A donor and its image at an impenetrable interface

Let r₁ and r₂ be the distances from z = −0.5 and z = 0.5 on the axis. An electron is kept to z > 0, with ψ = 0 on the boundary and H = −½∇² + 0.5/r₁ − 1/r₂ (its own image is neglected), in effective atomic units. Enclose E, the lowest level with L_z = 0, in the 3D continuum.

Bounds are rounded outwards (lower ones down, upper ones up), as are the least and greatest ratios before they are added. Gaps come from the printed numbers.

Removing the wall and the repulsion gives E ≥ −1/2.

With ξ, η = (r₁ ± r₂) and ψ = f(ξ)g(η), 2r₁r₂(H − ε)ψ/ψ = α(ξ) + β(η), where
  αf = (1 − ξ²)f″ − 2ξf′ − (½εξ² + ½ξ)f,
  βg = (η² − 1)g″ + 2ηg′ + (½εη² − 1.5η)g.
For positive f and g that vanish at the wall, min α + min β ≥ 0 proves E ≥ ε, and max α + max β ≤ 0 proves E ≤ ε, since (H − ε)ψ/ψ then has one sign (Barta). Write ε = −p²/0.5. Put t = (ξ − 1)/(ξ + 1) in f and η = 1 − t in g, with derivatives in t from now on. The form f = e^(−pξ)(ξ + 1)^σ u(t), with σ = 0.25/p − 1, keeps α bounded. When a quotient's numerator and denominator are expanded in t^j(1 − t)^(n − j), it is a weighted mean of the ratios of their coefficients.

At p = 0.165:
  1089αu = −(1089t − 2178t² + 1089t³)u″ − (1089 − 1774.74t − 33t²)u′ − (716.481975 + 289t)u,
  u = 6 + t,
  α = (−5387.89185 − 675.741975t − 256t²)/[1089(6 + t)],
  with ratios −5387.89185/6534 ≈ −0.8246, −11451.525675/14157 ≈ −0.8089, −6319.633825/7623 ≈ −0.8290.
  βg = −(2t − t²)g″ − (2 − 2t)g′ − (1.527225 − 1.55445t + 0.027225t²)g, and a finite β needs g″(1) = 0,
  g = (1 − t)(54 − 10t + 2t² + 3t³ − 2t⁴ + t⁵) = 54 − 64t + 12t² + t³ − 5t⁴ + 3t⁵ − t⁶,
  β = (45.52985 + 3.21255t − 62.0691t² + 128.799475t³ − 112.33665t⁴ + 37.2822t⁵ + 1.6089t⁶ − 0.027225t⁷)/(54 − 10t + 2t² + 3t³ − 2t⁴ + t⁵),
  with ratios 45.52985/54 ≈ 0.8431, 321.9215/368 ≈ 0.8748, 913.33305/1076 ≈ 0.8488, 1460.186975/1753 ≈ 0.8330, 1439.966/1720 ≈ 0.8372, 856.6932/1017 ≈ 0.8424, 282/336 ≈ 0.8393, 42/48 ≈ 0.8750.
Since −0.830 + 0.832 > 0, E ≥ −0.05445.

At p = 0.162:
  6561αu = −(6561t − 13122t² + 6561t³)u″ − (6561 − 10245.528t − 567t²)u′ − (4546.549116 + 1936t)u,
  u = 5 + t,
  α = (−29293.74558 − 3981.021116t − 1369t²)/[6561(5 + t)],
  with ratios −29293.74558/32805 ≈ −0.89297, −62568.512276/72171 ≈ −0.86695, −34643.766696/39366 ≈ −0.88004.
  βg = −(2t − t²)g″ − (2 − 2t)g′ − (1.526244 − 1.552488t + 0.026244t²)g,
  g = (1 − t)(82 − 15t + 4t² + t³ + 2t⁴ − 2t⁵ + t⁶) = 82 − 97t + 19t² − 3t³ + t⁴ − 4t⁵ + 3t⁶ − t⁷,
  β = (68.847992 − 1.802324t − 15.544304t² − 46.922632t³ + 166.395024t⁴ − 161.86878t⁵ + 51.316292t⁶ + 1.604976t⁷ − 0.026244t⁸)/(82 − 15t + 4t² + t³ + 2t⁴ − 2t⁵ + t⁶),
  with ratios 68.847992/82 ≈ 0.83961, 548.981612/641 ≈ 0.85645, 1899.583204/2195 ≈ 0.86541, 3677.450292/4302 ≈ 0.85482, 4454.895404/5282 ≈ 0.84341, 3516.005128/4163 ≈ 0.84458, 1751.584188/2058 ≈ 0.85111, 494.5/584 ≈ 0.84675, 62/73 ≈ 0.84932.
Since −0.8669 + 0.8655 < 0, E ≤ −0.05248.

Polynomials fitted to flatten α and β do better, and are checked exactly. Numerical solutions guide the fits and each ε. The ranges are taken at ε ≈ E, and gaps are relative to the free level's binding 1/2 for charge 1.
degree | range of α | range of β | lower | upper | relative gap | seconds
2 | 0.0014 | 1.5 | −0.077 | −0.020 | 0.11 | 0.1
3 | 2.3e-4 | 0.34 | −0.060 | −0.046 | 0.028 | 0.1
4 | 6.7e-5 | 0.093 | −0.0553 | −0.0516 | 0.0074 | 0.1
6 | 6.5e-6 | 0.0038 | −0.05347 | −0.05332 | 3.0e-4 | 0.1
8 | 8.3e-7 | 1.4e-4 | −0.0534007 | −0.0533954 | 1.1e-5 | 0.1
11 | 5.6e-8 | 9.8e-7 | −0.053398128 | −0.053398090 | 7.6e-8 | 0.2
α and β approach the separation constants −0.8505 and 0.8505 (uncertified).

Varying the nucleus's z:
nucleus's z | lower | upper
0.35 | −0.04336 | −0.04335
0.45 | −0.04948 | −0.04947
0.5 | −0.05340 | −0.05339
0.7 | −0.07839 | −0.07838